Choosing N-representability conditions beyond P, Q and G: 7 electrons in 8 orbitals of FeCH₃ with its Fe–C bond stretched to 3.70 Å

FeCH₃, with its Fe–C bond stretched from 1.98 to 3.70 Å. Its heavy atoms lie along y. We keep 7 electrons in 8 localized ROHF/def2-SVP orbitals of the doublet, and freeze the other 28. Filled in the mean field: 1 = d(Fe), 2 = d′(Fe), 3 = σ(Fe–C). Half filled: 4 = dxz(Fe). Empty: 5 = σ*(Fe–C), 6 = d′′(Fe), 7 = outer d(Fe), 8 = outer d′(Fe). Outer orbitals lie beyond the valence shells.

H = Σ h_pq E_pq + ½ Σ (pq|rs)(E_pq E_rs − δ_qr E_ps), where E_pq = a_p†a_q + b_p†b_q, and a and b annihilate up and down electrons. Our bounds are for this finite model, defined by these rounded integrals, with h_pq = h_qp, (pq|rs) = (qp|rs) = (rs|pq) and all others zero. Repulsion integrals under 6 were replaced by their mean field. All energies are in millihartree.
h11 = −4014, h22 = −4014, h33 = −1644, h44 = −3941, h55 = −1879, h66 = −4062, h77 = −2012, h88 = −2012, h17 = −75, h18 = 813, h27 = 813, h28 = 75, h35 = −256, h36 = 48, h56 = 130
(11|11) = 859, (11|22) = 793, (11|33) = 208, (11|44) = 794, (11|55) = 296, (11|66) = 820, (11|77) = 592, (11|88) = 629, (22|22) = 858, (22|33) = 208, (22|44) = 795, (22|55) = 296, (22|66) = 820, (22|77) = 629, (22|88) = 592, (33|33) = 371, (33|44) = 205, (33|55) = 271, (33|66) = 209, (33|77) = 199, (33|88) = 199, (44|44) = 861, (44|55) = 295, (44|66) = 793, (44|77) = 592, (44|88) = 592, (55|55) = 260, (55|66) = 297, (55|77) = 278, (55|88) = 278, (66|66) = 873, (66|77) = 606, (66|88) = 606, (77|77) = 526, (77|88) = 486, (88|88) = 526
(12|12) = 33, (14|14) = 33, (15|15) = 6, (16|16) = 23, (17|17) = 14, (18|18) = 140, (24|24) = 33, (25|25) = 6, (26|26) = 23, (27|27) = 140, (28|28) = 14, (35|35) = 101, (46|46) = 39, (47|47) = 13, (48|48) = 13, (56|56) = 7, (57|57) = 16, (58|58) = 16, (67|67) = 9, (68|68) = 9, (78|78) = 20
(11|17) = 20, (11|18) = −223, (11|27) = −202, (11|28) = −18, (11|35) = 74, (11|36) = −10, (11|46) = 17, (11|56) = −33, (22|17) = 18, (22|18) = −202, (22|27) = −223, (22|28) = −20, (22|35) = 74, (22|36) = −10, (22|46) = −17, (22|56) = −33, (33|35) = −112, (44|17) = 18, (44|18) = −202, (44|27) = −203, (44|28) = −18, (44|35) = 74, (44|36) = −7, (44|56) = −28, (55|18) = −13, (55|27) = −13, (55|35) = −32, (55|56) = −6, (66|17) = 19, (66|18) = −213, (66|27) = −213, (66|28) = −19, (66|35) = 73, (66|36) = −11, (66|56) = −36, (77|17) = 10, (77|18) = −109, (77|27) = −111, (77|28) = −10, (77|35) = 66, (77|36) = −7, (77|46) = −11, (77|56) = −21, (88|17) = 10, (88|18) = −111, (88|27) = −109, (88|28) = −10, (88|35) = 66, (88|36) = −7, (88|46) = 11, (88|56) = −21
(12|17) = −11, (12|28) = −11, (12|78) = 19, (14|16) = −8, (14|48) = −11, (14|58) = 10, (15|58) = 8, (16|68) = −9, (17|18) = −12, (17|27) = −12, (17|28) = 12, (18|27) = 115, (18|28) = 12, (18|56) = 11, (24|26) = 8, (24|47) = −11, (24|57) = −10, (25|57) = 8, (26|67) = −9, (27|28) = 12, (27|56) = 11, (37|57) = 8, (38|58) = 8

How cheaply can we bound the energy E of the lowest doublet to within 5? The variational 2-RDM (two-electron reduced density matrix) lower bound, or bootstrap, is a semidefinite program. Its unknowns are the one- and two-body moments (expectation values), and it minimizes ⟨H⟩ under conditions that the true state meets. The moments that it finds, the minimizer, need not be those of any state. They can be taken real, and averaged over spin rotations and the changes of orbitals' signs that leave H unchanged. For an open shell, averaging over rotations makes the program smaller but the bound weaker. We start with the sum rules ⟨N⟩ = 7, ⟨E_pq N⟩ = 7⟨E_pq⟩ and ⟨S²⟩ = ¾, and with ⟨O†O⟩ ≥ 0 for every O that removes two electrons (the P condition), adds two (Q) or moves one (G). At each step we try further conditions, going on to larger ones, up to a limit, if none gains much. We shortlist them by their results, and from that list keep the cheapest that meets the target, or else the cheapest that gains at least two thirds as much as the best.

For orbital 1, say, α1 = a1†a1, β1 = b1†b1, α1′ = 1 − α1, n1 = E11, m1 = 2 − n1, q1 = n1 − 1, S1 is its spin, and s1 and d1 project on single and double occupation. A configuration lists the number of electrons in each orbital. The upper bound comes from a truncated configuration-interaction (CI) trial state, here CI in the configurations 12111100, 12211000, 12110200, 01111111, 11111110, 10111120, 12112000 and 12011200, at −13008.62. Its main configurations, with their weights rounded down, are 12111100 97.9%, 12110200 0.64%, 12211000 0.37%, 01111111 0.33%, 10111120 0.31%, 11111110 0.30%. We build several such states with the help of full CI, which is affordable here, and pick one with a small error. Full CI also guides the search, by showing how much is left to gain. Numbers are computed in floating point unless they are called proved. Proved bounds are rounded outwards. Unproved energies and gains can be off by 1 in their last digit, as we round them so that they add up. Working uses the printed numbers, an expectation value given without working uses the unrounded moments, and a 0 may be a small number rounded.

Step 1. P, Q and G give −13078.55, which leaves a gap of 69.93. We show a few of the moments, rounded, in units of 10⁻³. We mostly pick ones that differ a lot from the trial state's, or that a test below depends on.
moment | meaning | trial state | minimizer
m2 | holes in d′(Fe) | 13 | 776
q3 | excess electrons in σ(Fe–C) | 3 | 260
q3q5 | excess electrons in σ(Fe–C) times excess electrons in σ*(Fe–C) | 0 | −112
S2·S3 | spin correlation of d′(Fe) and σ(Fe–C) | −1 | −359
S3·S5 | spin correlation of σ(Fe–C) and σ*(Fe–C) | 247 | 109
E53 | an electron from σ(Fe–C) to σ*(Fe–C) | 0 | 178
E81 | an electron from d(Fe) to outer d′(Fe) | −3 | −42
Against the trial state, the minimizer changes the terms of H that move no electrons by +17.2. Among the others, it saves most on moving an electron from σ(Fe–C) to σ*(Fe–C) (−37.9), then an electron from d(Fe) to outer d′(Fe) (−14.5).

To find the numbered tests, we scan thousands of simple inequalities at the minimizer, and pick a few that it breaks, favouring short ones with a large estimated gain.

(1) Let T = S3 + S5, the spin of σ(Fe–C) and σ*(Fe–C), and R = S − T. They must couple to spin ½, so T·S = ½(S² + T² − R²) is 0 if T² = 0, and otherwise has these ranges: T² = ¾, −¼ to ¾; T² = 2, −½ to 1. So 1 + 2 T² + 10 T·S ≥ 0.
⟨T²⟩ = ⟨¾ s3 + ¾ s5 + 2 S3·S5⟩ = ¾(728) + ¾(791) + 2(109) ≈ 1357
⟨T·R⟩ = ⟨S1·S3 + S2·S3 + S3·S4 + S3·S6 + S3·S7 + S3·S8 + S1·S5 + S2·S5 + S4·S5 + S5·S6 + S5·S7 + S5·S8⟩ = −362 + (−359) + (−109) + (−370) + 0 + 0 + (−173) + (−173) + (−616) + (−168) + (−2) + (−2) = −2334
With T·S = T² + T·R, ⟨1 + 2 T² + 10 T·S⟩ = ⟨1 + 12 T² + 10 T·R⟩ = 1000 + 12(1357) + 10(−2334) = −6056, which is impossible. The trial state gives 11.

(2) X = q3 + q5, the electrons in σ(Fe–C) and σ*(Fe–C) less 2, takes integer values, so X² ≥ X.
⟨X⟩ = ⟨q3 + q5⟩ = 260 + 137 = 397
⟨X²⟩ = ⟨2 − s3 − s5 + 2 q3q5⟩ = 2000 − 728 − 791 + 2(−112) = 257
⟨½X(X − 1)⟩ = ½(257) − ½(397) = −70, which is impossible. The trial state gives 6.8.

Erdahl's T1 condition is ⟨O†O + OO†⟩ ≥ 0 for any sum O of products of three annihilators. The three-body terms cancel. T2 is like T1, but for products of a creator followed by two annihilators. T2′ extends T2 by letting each of its two squares add its own single annihilators, on any of the same orbitals, to O. Braces limit O to some orbitals. Three sets in braces give the orbitals for each of O's three factors. We can ask that a few orbitals have a positive reduced density matrix, with only the electron numbers and spins that the other orbitals can complete. Its higher moments are new unknowns, shared with any other condition on those orbitals.
A condition's cost is its number of Lagrange multipliers: one for an equation or inequality, and r(r + 1)/2 for each spin block with r rows, which makes 6304 for P, Q and G. Its least eigenvalue is that of its matrix at the current minimizer, in the moments' units, with a row for each distinct product of operators. Its gain is the rise in the bound when we add it and solve again. A density matrix has a row for each allowed state. Higher moments are chosen to make the least eigenvalue as large as possible, even where kept conditions share them.
To search for good orbitals for a type of condition, we estimate the gains of many choices, solve with up to three of the most promising, and list the best. Other candidates may just take the orbitals of a numbered test. In all we solve with 12 conditions, and list 9.
condition | cost | least eigenvalue | gain
(1) alone | 1 | – | 13.44
(2) alone | 1 | – | 7.03
T1 on {3,5} | 3 | −24 | 4.92
(1) for every choice of orbitals | 28 | – | 15.97
(2) for every choice of orbitals | 28 | – | 7.25
density matrix of {1,4,6} | 105 | −5.0 | 4.81
density matrices of {1,4,6}, {2,4,6} and {4,5,6} | 315 | −6.0 | 11.46
T2 on {4,5,6} | 423 | −71 | 1.31
T2′ on {3,5,6}†{4,5,6}{3,4,5,6} | 1602 | −116 | 4.07
We keep (1) alone, and the gap falls to 56.49.

Step 2.
moment | meaning | trial state | minimizer
m2 | holes in d′(Fe) | 13 | 650
q3 | excess electrons in σ(Fe–C) | 3 | 225
S1·S5 | spin correlation of d(Fe) and σ*(Fe–C) | −394 | 43
S2·S3 | spin correlation of d′(Fe) and σ(Fe–C) | −1 | −309
E53 | an electron from σ(Fe–C) to σ*(Fe–C) | 0 | 154

(3) X = q3 + q5 + n8, the electrons in σ(Fe–C), σ*(Fe–C) and outer d′(Fe) less 2, takes integer values, so X² ≥ X.
⟨X⟩ = ⟨q3 + q5 + n8⟩ = 225 + 130 + 12 = 367
⟨X²⟩ = ⟨2 + n8 − s3 − s5 + 2 d8 + 2 q3q5 + 2 q3n8 + 2 q5n8⟩ = 2000 + 12 − 764 − 827 + 2(4) + 2(−96) + 2(−3) + 2(−5) = 221
⟨½X(X − 1)⟩ = ½(221) − ½(367) = −73, which is impossible. The trial state gives 6.8.

(4) While σ(Fe–C) holds one electron, the other orbitals have spin 0 or 1, to make ½ in all. Then S3·S = ½(S² + S3² − (S − S3)²) is ¾ or −¼. So S3·S ≥ −¼ s3.
⟨S3·S⟩ = ⟨¾ s3 + S1·S3 + S2·S3 + S3·S4 + S3·S5 + S3·S6 + S3·S7 + S3·S8⟩ = ¾(764) + (−318) + (−309) + (−279) + 124 + (−326) + (−1) + (−1) = −537
⟨¼ s3 + S3·S⟩ = ¼(764) + (−537) = −346, which is impossible. The trial state gives 0.2.

We solve with 12 conditions, and list 8.
condition | cost | least eigenvalue | gain
(3) alone | 1 | – | 6.60
(4) for every choice of orbitals | 8 | – | 3.12
(1) for every choice of orbitals | 28 | – | 2.53
density matrices of {1,2,3}, {1,4,6}, {2,4,6} and {3,5,6} | 420 | −11 | 26.69
T2 on {1,4,6} | 423 | −66 | 0.92
T1 on {3,4}{2,4,5}{1,3,4,5} | 423 | −109 | 6.57
T2′ on {3,5}†{1,2}{4,5,6} | 744 | −103 | 3.21
density matrix of {1,2,4,6} | 944 | −2.4 | 19.99
The last addition has cut the gain of (1) for every choice of orbitals from 15.97 to 2.53. We keep the density matrices of {1,2,3}, {1,4,6}, {2,4,6} and {3,5,6}, and the gap falls to 29.80.

Step 3.
moment | meaning | trial state | minimizer
d8 | outer d′(Fe) doubly occupied | 0 | 6
m2 | holes in d′(Fe) | 13 | 599
S1·S5 | spin correlation of d(Fe) and σ*(Fe–C) | −394 | 61
E53 | an electron from σ(Fe–C) to σ*(Fe–C) | 0 | 92
E65q4 | an electron from σ*(Fe–C) to d′′(Fe), times excess electrons in dxz(Fe) | 0 | −237

(5) This tests the amplitude for moving an electron from σ*(Fe–C) to d′′(Fe) with the T1 operators u = a4b4a5, v = a4b4a6 and w = a3a4b4, writing (u,v) for ⟨u†v + vu†⟩.
(u,u) = ⟨α4β4α5 + α4′β4′α5′⟩ = ⟨1 − α4 − β4 − α5 + α4β4 + α4α5 + β4α5⟩ = 1000 − 449 − 449 − 545 + 23 + 71 + 417 = 68
(v,v) = ⟨α4β4α6 + α4′β4′α6′⟩ = ⟨1 − α4 − β4 − α6 + α4β4 + α4α6 + β4α6⟩ = 1000 − 449 − 449 − 537 + 23 + 293 + 169 = 50
(w,w) = ⟨α3α4β4 + α3′α4′β4′⟩ = ⟨1 − α3 − α4 − β4 + α3α4 + α3β4 + α4β4⟩ = 1000 − 554 − 449 − 449 + 136 + 371 + 23 = 78
(u,v) = ⟨−a6†a5 + a6†a5α4 + a6†a5β4⟩ = −33 + (−47) + (−38) = −118
(u,w) = ⟨−a5†a3 + a5†a3α4 + a5†a3β4⟩ = −46 + 54 + (−11) = −3
(v,w) = ⟨−a6†a3 + a6†a3α4 + a6†a3β4⟩ = −(−42) + (−64) + (−50) = −72
For O = 2u + 2v + w, (O,O) = 4(68) + 4(50) + 78 + 8(−118) + 4(−3) + 4(−72) = −694, which is impossible. The trial state gives 0.

(6) The spin of outer d′(Fe) can't pair fully with d(Fe), σ(Fe–C) and σ*(Fe–C) at once. They have spin j ≤ 3/2, and its product with a spin ½ is at least −(j + 1)/2. So S8·(S1 + S3 + S5) ≥ −(5/4) s8.
⟨(5/4) s8 + S1·S8 + S3·S8 + S5·S8⟩ = (5/4)(4) + (−5) + (−2) + (−3) = −5, which is impossible. The trial state gives 1.5. Mixing in 5/6.5 ≈ 77% of the trial state would repair it, so alone it can close at most that much of the gap.

Doublet or quartet limits O to that spin.
We solve with 26 conditions, and list 12. From a long list like this one we also drop some at random, but never the best of all.
condition | cost | least eigenvalue | gain
(6) alone | 1 | – | 0.21
(5) with any coefficients | 6 | −81 | 0.74
T2 on {1,7,8} | 423 | −4.6 | 0.95
density matrix of {1,2,4,6} | 944 | −0.16 | 0.93
density matrix of {1,2,7,8} | 944 | −0.16 | 4.13
density matrix of {1,3,5,8} | 944 | −2.3 | 4.46
T2′ on {3,4,5,6}†{3,5,6}{3,4,5,6} | 2646 | −116 | 1.86
quartet T2 on {1,2,3,4,5,6} | 4095 | −161 | 2.87
T1 on {1,2,3,4,5,6,8} | 6958 | −115 | 4.37
T2′ on {1,2,3,5,6} | 10455 | −218 | 4.15
all of T1 | 15792 | −115 | 6.35
quartet T2 | 25200 | −161 | 8.62
We keep all of T1, and the gap falls to 23.45.

Step 4.
moment | meaning | trial state | minimizer
d8 | outer d′(Fe) doubly occupied | 0 | 6
m2 | holes in d′(Fe) | 13 | 588
S1·S5 | spin correlation of d(Fe) and σ*(Fe–C) | −394 | −61
S1·S8 | spin correlation of d(Fe) and outer d′(Fe) | 0 | −5
E53 | an electron from σ(Fe–C) to σ*(Fe–C) | 0 | 108
Against the trial state, the minimizer changes the terms of H that move no electrons by +60.3. Among the others, it saves most on moving an electron from σ(Fe–C) to σ*(Fe–C) (−24.5), then an electron from d(Fe) to outer d′(Fe) (−18.8), then an electron from d′(Fe) to outer d(Fe) (−12.6).

(7) W = 2 S1·S8 + S4·S8 vanishes unless outer d′(Fe) has an unpaired electron. If only orbital 1 has one too, W ≥ −3/2, and if only 4 has, W ≥ −¾. If both have, W is ¾ in the quartet and −¾ ± ½√3 in the doublets. So, rounding down, W ≥ −(13/8) s8.
⟨(13/8) s8 + 2 S1·S8 + S4·S8⟩ = (13/8)(4) + 2(−5) + (−4) = −7.5, which is impossible. The trial state gives 6.2. So alone it can close at most 7.5/13.7 ≈ 55% of the gap.

(8) The spin of outer d′(Fe) can't pair fully with d(Fe) and σ*(Fe–C) at once. They have spin j ≤ 1. So S8·(S1 + S5) ≥ −s8.
⟨s8 + S1·S8 + S5·S8⟩ = 4 + (−5) + (−2) = −3, which is impossible. The trial state gives 2.

We solve with 10 conditions, and list 8.
condition | cost | least eigenvalue | gain
(7) alone | 1 | – | 0.15
density matrix of {1,4,8} | 105 | −0.35 | 0.95
density matrix of {1,5,8} | 105 | −0.24 | 1.01
density matrices of all pairs | 420 | −0.55 | 0.34
density matrix of {1,4,6,8} | 944 | −0.11 | 2.10
density matrices of {1,4,6,8} and {3,4,5,6} | 1888 | −1.2 | 3.11
T2 on {1,4,6,8} | 2380 | −3.6 | 0.81
quartet T2 | 25200 | −65 | 4.83
We keep quartet T2, and the gap falls to 18.62.

In one more step we solve with 3 conditions, but the one that we would keep narrows the gap by only 6%. We stop without it.

These four additions cost 41413, and fall short of the target. Leaving out each addition in turn would lose 4.38, 13.30, 2.56 and 4.83. For comparison, P, Q and G would leave 55.94 with all of T1 at a cost of 15792, or 30.42 with all of T2′ at a cost of 164856.

For the member of the multiplet with Sz = S, which S₊ annihilates, instead of the average over rotations, P, Q and G alone would cost 18200 and leave an energy gap of 49.64.

For the conditions that we kept, the Lagrange multipliers write H as a constant plus terms with nonnegative expectation values (a sum-of-squares certificate, too long to print). Rounding them and the trial state, checking in exact arithmetic and rounding the result outwards proves −13027.24 ≤ E ≤ −13008.61.
Evaluating the certificate in the trial state shows where the remaining gap is, rounded so as to add up: 2.28 in P, 6.23 in G, 0.04 in (1), 0.96 in the density matrices of {1,2,3}, {1,4,6}, {2,4,6} and {3,5,6}, 1.51 in all of T1 and 7.60 in quartet T2. The other condition has under 0.01. Full CI gives −13010.33, so 1.71 of the gap is the trial state's own error.